Ground-state bootstrap of a loop of four Josephson junctions

Superconducting islands 1, 2 and 3 and the ground, 0, are joined by the junctions 1–0 (two pairs at a time), 1–2 (two pairs at a time), 2–3 and 3–0. A junction of the default area, 1, has capacitance C and Josephson energy 1, in units of e²/2C. H = 4nᵀc⁻¹n + V, where c is the capacitance matrix in units of C, nⱼ = −i ∂/∂φⱼ counts Cooper pairs, with no cut-off, and
  V = −cos φ₃ − cos 2φ₁ − cos(φ₂ − φ₃) − cos(2φ₁ − 2φ₂).
Bound the ground energy E₀ on both sides.

Bounds, including derived ones, are rounded outwards (lower ones down, upper ones up). Gaps and growth factors come from the printed numbers.

Here c = [2, −1, 0; −1, 2, −1; 0, −1, 2], so the charging energy is 3n₁² + 4n₁n₂ + 2n₁n₃ + 4n₂² + 4n₂n₃ + 3n₃². The ground state is invariant under φ₁ → φ₁ + π and (φ₁, φ₂, φ₃) → (−φ₁, −φ₂, −φ₃). For an angle θ, write i[H, θ] = 2κm with [θ, m] = i, and V′ = i[m, V]. The stationarity of m sin tθ is the recursion 2κt⟨m cos tθ m⟩ = ⟨V′ sin tθ⟩ − ½κt³⟨cos tθ⟩. For instance, at t = 1:
  θ = 2φ₁: κ = 12, m = (3n₁ + 2n₂ + n₃)/6, V′ = (sin φ₃ + 6 sin 2φ₁ + sin(φ₂ − φ₃) + 2 sin(2φ₁ − 2φ₂))/6
    ⟨m cos θ m⟩ = (6 − 72⟨cos 2φ₁⟩ + 2⟨cos 2φ₂⟩ − ⟨cos(2φ₁ + φ₃)⟩ + ⟨cos(2φ₁ − φ₃)⟩ − 6⟨cos 4φ₁⟩ − ⟨cos(2φ₁ + φ₂ − φ₃)⟩ + ⟨cos(2φ₁ − φ₂ + φ₃)⟩ − 2⟨cos(4φ₁ − 2φ₂)⟩)/288
  θ = 2φ₁ − 2φ₂: κ = 12, m = (n₁ − 2n₂ − n₃)/6, V′ = (−sin φ₃ + 2 sin 2φ₁ − sin(φ₂ − φ₃) + 6 sin(2φ₁ − 2φ₂))/6
    ⟨m cos θ m⟩ = (6 + 2⟨cos 2φ₂⟩ + ⟨cos(2φ₁ − φ₂ − φ₃)⟩ − 72⟨cos(2φ₁ − 2φ₂)⟩ + ⟨cos(2φ₁ − 2φ₂ + φ₃)⟩ − ⟨cos(2φ₁ − 2φ₂ − φ₃)⟩ − 2⟨cos(4φ₁ − 2φ₂)⟩ − ⟨cos(2φ₁ − 3φ₂ + φ₃)⟩ − 6⟨cos(4φ₁ − 4φ₂)⟩)/288

For a real periodic F, H is the local energy ε = (H exp F)/exp F plus a positive form in the operators ∂ⱼ − ∂ⱼF. Take
  F = 0.26 cos φ₃ + 0.08 cos 2φ₁ + 0.26 cos(φ₂ − φ₃) + 0.08 cos(2φ₁ − 2φ₂)
  ∂₁F = −0.16 sin 2φ₁ − 0.16 sin(2φ₁ − 2φ₂)
  ∂₂F = −0.26 sin(φ₂ − φ₃) + 0.16 sin(2φ₁ − 2φ₂)
  ∂₃F = −0.26 sin φ₃ + 0.26 sin(φ₂ − φ₃)
  ε = −0.2796 − 0.0676 cos φ₂ − 0.22 cos φ₃ − 0.04 cos 2φ₁ − 0.0256 cos 2φ₂ − 0.22 cos(φ₂ − φ₃) + 0.1014 cos 2φ₃ + 0.0416 cos(2φ₁ + φ₃) − 0.0416 cos(2φ₁ − φ₃) + 0.0676 cos(φ₂ − 2φ₃) + 0.0384 cos 4φ₁ + 0.0416 cos(2φ₁ + φ₂ − φ₃) − 0.0416 cos(2φ₁ − φ₂ + φ₃) − 0.0416 cos(2φ₁ − φ₂ − φ₃) − 0.04 cos(2φ₁ − 2φ₂) + 0.1014 cos(2φ₂ − 2φ₃) − 0.0416 cos(2φ₁ − 2φ₂ + φ₃) + 0.0416 cos(2φ₁ − 2φ₂ − φ₃) + 0.0256 cos(4φ₁ − 2φ₂) + 0.0416 cos(2φ₁ − 3φ₂ + φ₃) + 0.0384 cos(4φ₁ − 4φ₂)
A sum of squares proves ε ≥ −0.85, so E₀ ≥ −0.85.

At level L, an operator O combines products of up to L of V's exponentials, and of up to L − 1 with one nⱼ. Every state has ⟨O†O⟩ ≥ 0, and the ground state is stationary and has ⟨O†[H, O]⟩ ≥ 0 too. The least and greatest ⟨H⟩ that they allow bound E₀, by exactly checked semidefinite duals. The gap is from the lower bound to the best trial energy, relative to the energy gained from V, −E₀ ≈ 0.405.

L | operators | lower, from ⟨O†O⟩ alone | lower | upper | gap | seconds
1 | 12 | −0.826 | −0.497 | none | 0.23 | 0.1
2 | 68 | −0.4133 | −0.4059 | 4.566 | 0.0030 | 13

Trial states give E₀ ≤ −0.213 (a product state) and E₀ ≤ −0.4047 (all |nⱼ| ≤ 9). With constraints left out at level 2:

restriction | lower | distance from the best trial energy grows by
⟨O†[H, O]⟩ ≥ 0 only at level 1, stationarity kept | −0.4113 | ×5.5
no new operator uses φ₂ − φ₃ | −0.425 | ×17
no new operator uses φ₃ | −0.425 | ×17

The constraints bound other means too. The last two columns are uncertified.

mean of | certified at level 2, with ⟨H⟩ ≤ the trial energy | an optimum of ⟨O†O⟩ ≥ 0 at level 1 | product state
cos 2φ₁ | [0.0827, 0.0872] | 0.23 | 0.083
cos(2φ₁ − 2φ₂) | [0.0827, 0.0872] | 0.23 | 0.00064
cos(φ₂ − φ₃) | [0.303, 0.326] | 0.48 | 0.027
cos φ₃ | [0.303, 0.326] | 0.48 | 0.33

O = −sin φ₃ − sin(φ₂ − φ₃) has zero mean, ⟨O[H, O]⟩ ≤ 2.943 and ⟨O²⟩ ≥ 0.911, so E₁ − E₀ ≤ 3.231 (diagonalization gives 2.177). Second-order perturbation theory gives −0.4167, which is provably too low.